The order of the low levels of two electrons on charges 3/2, 1/2, 3/2, 3/2 and 3/2 (trigonal bipyramid, R = 1.5 bohr)

Two electrons move in the continuum around fixed point charges: X(1) and X(2) are the poles of a trigonal bipyramid with every edge R, and X(3), X(4) and X(5) go round its equator, where R = 1.5. In atomic units Ĥ = h₁ + h₂ + 1/r₁₂, with h = −∇²/2 − (3/2)/r_X(1) − (1/2)/r_X(2) − (3/2)/r_X(3) − (3/2)/r_X(4) − (3/2)/r_X(5). Energies omit the Coulomb energy among the centres, 3·(3/4)/1.5 + 6·(9/4)/1.5 + (3/4)/2.449 ≈ 10.806. The point group is C3v, with X(1) at (0, 0, 1.04), X(2) at (0, 0, −1.41) and X(3) at (0.87, 0, −0.19) and the others placed by symmetry. Levels are numbered 1¹A₁, 2¹A₁, … in each sector. How much of their order can be proved?

Bounds are rounded outwards (lower ones down, upper ones up). Gaps come from the printed numbers.

The states of h below −1.01 are counted by the eigenvalues above 1 of its Birman–Schwinger kernel. Expanding that in 1425 Sturmians, with a bound on the rest, shows that eigenvalue number 30 is at most 0.951, so there are only 29: 10×a₁ + 9×e + a₂. Gaussian orbitals |i⟩ approximate those, and 2×a₁ + 2×e more allow for correlation. Bounds on their residuals prove h ≥ Σ eᵢ|i⟩⟨i| − 1.01(1 − P), where P projects on all 35. These are the main ones used below, with their radius about the centre of charge, their mean inverse distance from each kind of centre (which shows where they sit) and their e:

orbital | √⟨r²⟩ | ⟨1/r_X(1)⟩ | ⟨1/r_X(2)⟩ | ⟨1/r_X(3)⟩ | e
1a₁ | 0.993 | 0.97 | 0.67 | 1.05 | −5.167
2a₁ | 1.33 | 1.45 | 0.65 | 0.75 | −3.736
1e | 1.28 | 0.67 | 0.62 | 1.04 | −3.731
3a₁ | 1.90 | 0.65 | 0.94 | 0.63 | −2.507
4a₁ | 2.0 | 0.62 | 0.56 | 0.61 | −2.344
2e | 1.9 | 0.60 | 0.46 | 0.64 | −2.209
3e | 2.0 | 0.56 | 0.54 | 0.58 | −2.097

Without repulsion a configuration has its bare energy, the sum of its e. A state with an electron outside P is only known to lie above −5.167 − 1.01 = −6.177, a ceiling on every bound from these orbitals. Bazley's projection restores part of the repulsion: by Cauchy–Schwarz, 1/r₁₂ is at least the operator that is (Q r₁₂ Q)⁻¹ on a set Q of configurations and 0 elsewhere, so that replacement lowers every level. Here Q holds all 1225 products, and the true Ĥ in the same space gives upper bounds (30 s). Each gap is relative to the level's distance below the one-electron ion at −5.166.

level | leading configuration (uncertified) | its bare energy | lower | upper | gap
1¹A₁ | (1a₁)² 98% | −5.167 − 5.167 = −10.334 | −9.459 | −9.410 | 1.2%
1³A₁ | 1a₁ 2a₁ 99% | −5.167 − 3.736 = −8.903 | −8.286 | −8.265 | 0.68%
1³E | 1a₁ 1e 99% | −5.167 − 3.731 = −8.898 | −8.271 | −8.249 | 0.71%
2¹A₁ | 1a₁ 2a₁ 96% | −5.167 − 3.736 = −8.903 | −8.072 | −7.997 | 2.6%
1¹E | 1a₁ 1e 95% | −5.167 − 3.731 = −8.898 | −8.041 | −7.962 | 2.8%
2³A₁ | 1a₁ 3a₁ 93% | −5.167 − 2.507 = −7.674 | −7.151 | −7.131 | 1.0%
3¹A₁ | 1a₁ 3a₁ 82% | −5.167 − 2.507 = −7.674 | −7.118 | −7.088 | 1.6%
3³A₁ | 1a₁ 4a₁ 93% | −5.167 − 2.344 = −7.511 | −6.993 | −6.971 | 1.2%
4¹A₁ | 1a₁ 4a₁ 81% | −5.167 − 2.344 = −7.511 | −6.981 | −6.942 | 2.2%
2¹E | 1a₁ 2e 54% | −5.167 − 2.209 = −7.376 | −6.907 | −6.888 | 1.1%
3¹E | (1e)² 34% | −3.731 − 3.731 = −7.462 | −6.898 | −6.880 | 1.1%
2³E | 2a₁ 1e 99% | −3.736 − 3.731 = −7.467 | −6.869 | −6.843 | 1.6%
1³A₂ | (1e)² 99% | −3.731 − 3.731 = −7.462 | −6.862 | −6.834 | 1.7%
3³E | 1a₁ 2e 97% | −5.167 − 2.209 = −7.376 | −6.847 | −6.824 | 1.4%
4³E | 1a₁ 3e 97% | −5.167 − 2.097 = −7.264 | −6.759 | −6.740 | 1.2%

The same calculation puts every other level at −6.686 or above, so exactly 4·1 + 3·2 + 4·3 + 4·6 = 46 states lie lower, counting each level's spin and spatial degeneracy. The proved order is 1¹A₁ < {1³A₁, 1³E} < {2¹A₁, 1¹E} < 2³A₁ < 3¹A₁ < {3³A₁, 4¹A₁} < {2¹E, 3¹E} < {2³E, 1³A₂, 3³E} < 4³E, with overlapping enclosures in braces. Repulsion puts 2¹E below 2³E, although 1a₁ 2e starts 0.091 above 2a₁ 1e.

Separate Temple–Lehmann bounds with correlated Gaussians narrow 1¹A₁ to [−9.4168183, −9.4167455], 1³A₁ to [−8.267880, −8.267632] and 1³E to [−8.251673, −8.251451]. That sharpens the order to 1¹A₁ < 1³A₁ < 1³E < {2¹A₁, 1¹E} < 2³A₁ < 3¹A₁ < {3³A₁, 4¹A₁} < {2¹E, 3¹E} < {2³E, 1³A₂, 3³E} < 4³E.

Where one configuration makes up at least half of both a triplet and a singlet of the same symmetry, the best of these enclosures test Hund's rule. The means are those of the pure configuration in each spin:

configuration | levels | ⟨r₁₂⟩ | ⟨1/r₁₂⟩ | singlet − triplet | lower level
1a₁ 2a₁ | 1³A₁, 2¹A₁ | 1.74, 1.32 | 0.651, 0.983 | [0.195632, 0.270880] | triplet
1a₁ 1e | 1³E, 1¹E | 1.71, 1.29 | 0.661, 1.02 | [0.210451, 0.289673] | triplet
1a₁ 3a₁ | 2³A₁, 3¹A₁ | 2.03, 1.97 | 0.569, 0.681 | [0.013, 0.063] | triplet
1a₁ 4a₁ | 3³A₁, 4¹A₁ | 2.10, 2.05 | 0.554, 0.657 | [−0.010, 0.051] | undecided
1a₁ 2e | 3³E, 2¹E | 2.02, 1.99 | 0.576, 0.644 | [−0.083, −0.041] | singlet